Counting the levels of NLi⁹⁺ under −2.88 at R = 5

An electron in ℝ³ has H = −½Δ − 7/r_A − 3/r_B in atomic units, with A and B fixed 5 apart. How many states, not counting spin, lie below E = −2.88?

Intervals for energies are rounded outwards (lower ends down, upper ends up). The percentage comes from the printed numbers.

The united atom, of charge 10, has n < 25/6 there, or 1 + 4 + 9 + 16 = 30 states. Separate atoms, each shifted by the other charge over R, have 1 + 4 + 9 = 14 on A under −57/25 and 1 on B under −37/25. The classical phase space holds 13.8. None of this is a proof.

With ξ = (r_A+r_B)/5, η = (r_B−r_A)/5 and axial angular momentum ±m, 2r_Ar_B(H + 2.88) splits into
X = −∂(ξ²−1)∂ + m²/(ξ²−1) + 36(ξ²−1) − 50ξ and Y = −∂(1−η²)∂ + m²/(1−η²) + 36(1−η²) − 20η.
Its positive prefactor keeps the number of negative directions, so each pair of eigenvalues with αᵢ + βⱼ < 0 is one level under −2.88, whose united-atom name has l = j+m and n = i+l+1. On Laguerre and Legendre series X and Y are diagonal plus squares. Dropping all squares gives αᵢ ≥ 12(2i+m+1) − m²/4 − 2275/36 and βⱼ ≥ l(l+1) − 20. Keeping the squares among the first N and L coefficients raises these floors, and setting the other coefficients to zero gives ceilings. That brackets the number of levels at each m:
N | L | m=0 | m=1 | m=2 | m≥3 | states | time
0 | 0 | 0–20 | 0–14 | 0–8 | 0–5 | 0–74 | 3 ms
2 | 3 | 4–17 | 1–10 | 1–5 | 0–1 | 8–49 | 20 ms
3 | 5 | 7–12 | 3–5 | 1 | 0 | 15–24 | 20 ms
4 | 7 | 7–9 | 3 | 1 | 0 | 15–17 | 20 ms
5 | 9 | 7 | 3 | 1 | 0 | 15 | 20 ms

Here are the eigenvalues, each certified to a unit in its last place, and the last β with which each α has a negative sum. All of them grow with m, so the first empty m ends the list.
m = 0: α = −41.7, −21.8, 2.5, 30.3, …; β = −7.4, 16.0, 28.9, 34.1, 42.2, …. −41.7 pairs up to 34.1 (1sσ to 4fσ); −21.8 pairs up to 16.0 (2sσ, 3pσ); 2.5 pairs up to −7.4 (3sσ).
m = 1: α = −33.0, −10.6, 15.5, …; β = 5.4, 26.5, 36.9, …. −33.0 pairs up to 26.5 (2pπ, 3dπ); −10.6 pairs up to 5.4 (3pπ).
m = 2: α = −24.0, 0.5, …; β = 18.1, 36.7, …. −24.0 pairs up to 18.1 (3dδ).
m = 3: α = −14.7, …; β = 31.0, …. No sum is negative.
That makes exactly 7 + 2×(3 + 1) = 15 states.

Compared with the united atom, 4sσ, 4pσ, 4pπ, 4dσ, 4dπ, 4dδ, 4fπ, 4fδ and 4fφ have risen above −2.88. The last level in is 3sσ, in [−3.200, −3.199], and the first out is 5gσ, in [−2.831, −2.830]. Phase space was 8.0% too low.

At R = 2.5, X's last terms become 9(ξ²−1) − 25ξ, and Y's 9(1−η²) − 10η.
m = 0: α = −23.4, −14.8, −2.1, 13.6, …; β = −3.4, 8.0, 12.6, 17.5, 25.1, …. −23.4 pairs up to 17.5 (1sσ to 4fσ); −14.8 pairs up to 12.6 (2sσ to 4dσ); −2.1 pairs up to −3.4 (3sσ).
m = 1: α = −20.7, −9.4, 4.9, …; β = 3.4, 12.5, 17.8, 25.3, …. −20.7 pairs up to 17.8 (2pπ to 4fπ); −9.4 pairs up to 3.4 (3pπ).
m = 2: α = −17.4, −4.1, …; β = 10.4, 18.4, …. −17.4 pairs up to 10.4 (3dδ).
m = 3: α = −13.8, …; β = 18.1, …. No sum is negative.
That makes exactly 8 + 2×(4 + 1) = 18 states. From R = 5, the list gains 4fπ and 4dσ.

At R = 10, X's last terms become 144(ξ²−1) − 100ξ, and Y's 144(1−η²) − 40η.
m = 0: α = −79.4, −35.7, 12.3, 64.1, …; β = −15.3, 32.0, 61.2, 74.9, 100.6, …. −79.4 pairs up to 74.9 (1sσ to 4fσ); −35.7 pairs up to 32.0 (2sσ, 3pσ); 12.3 pairs up to −15.3 (3sσ).
m = 1: α = −58.6, −12.7, 37.3, …; β = 9.3, 54.6, 82.1, …. −58.6 pairs up to 54.6 (2pπ, 3dπ); −12.7 pairs up to 9.3 (3pπ).
m = 2: α = −37.7, 10.3, …; β = 34.1, 77.1, …. −37.7 pairs up to 34.1 (3dδ).
m = 3: α = −16.7, …; β = 58.8, …. No sum is negative.
That makes exactly 7 + 2×(3 + 1) = 15 states.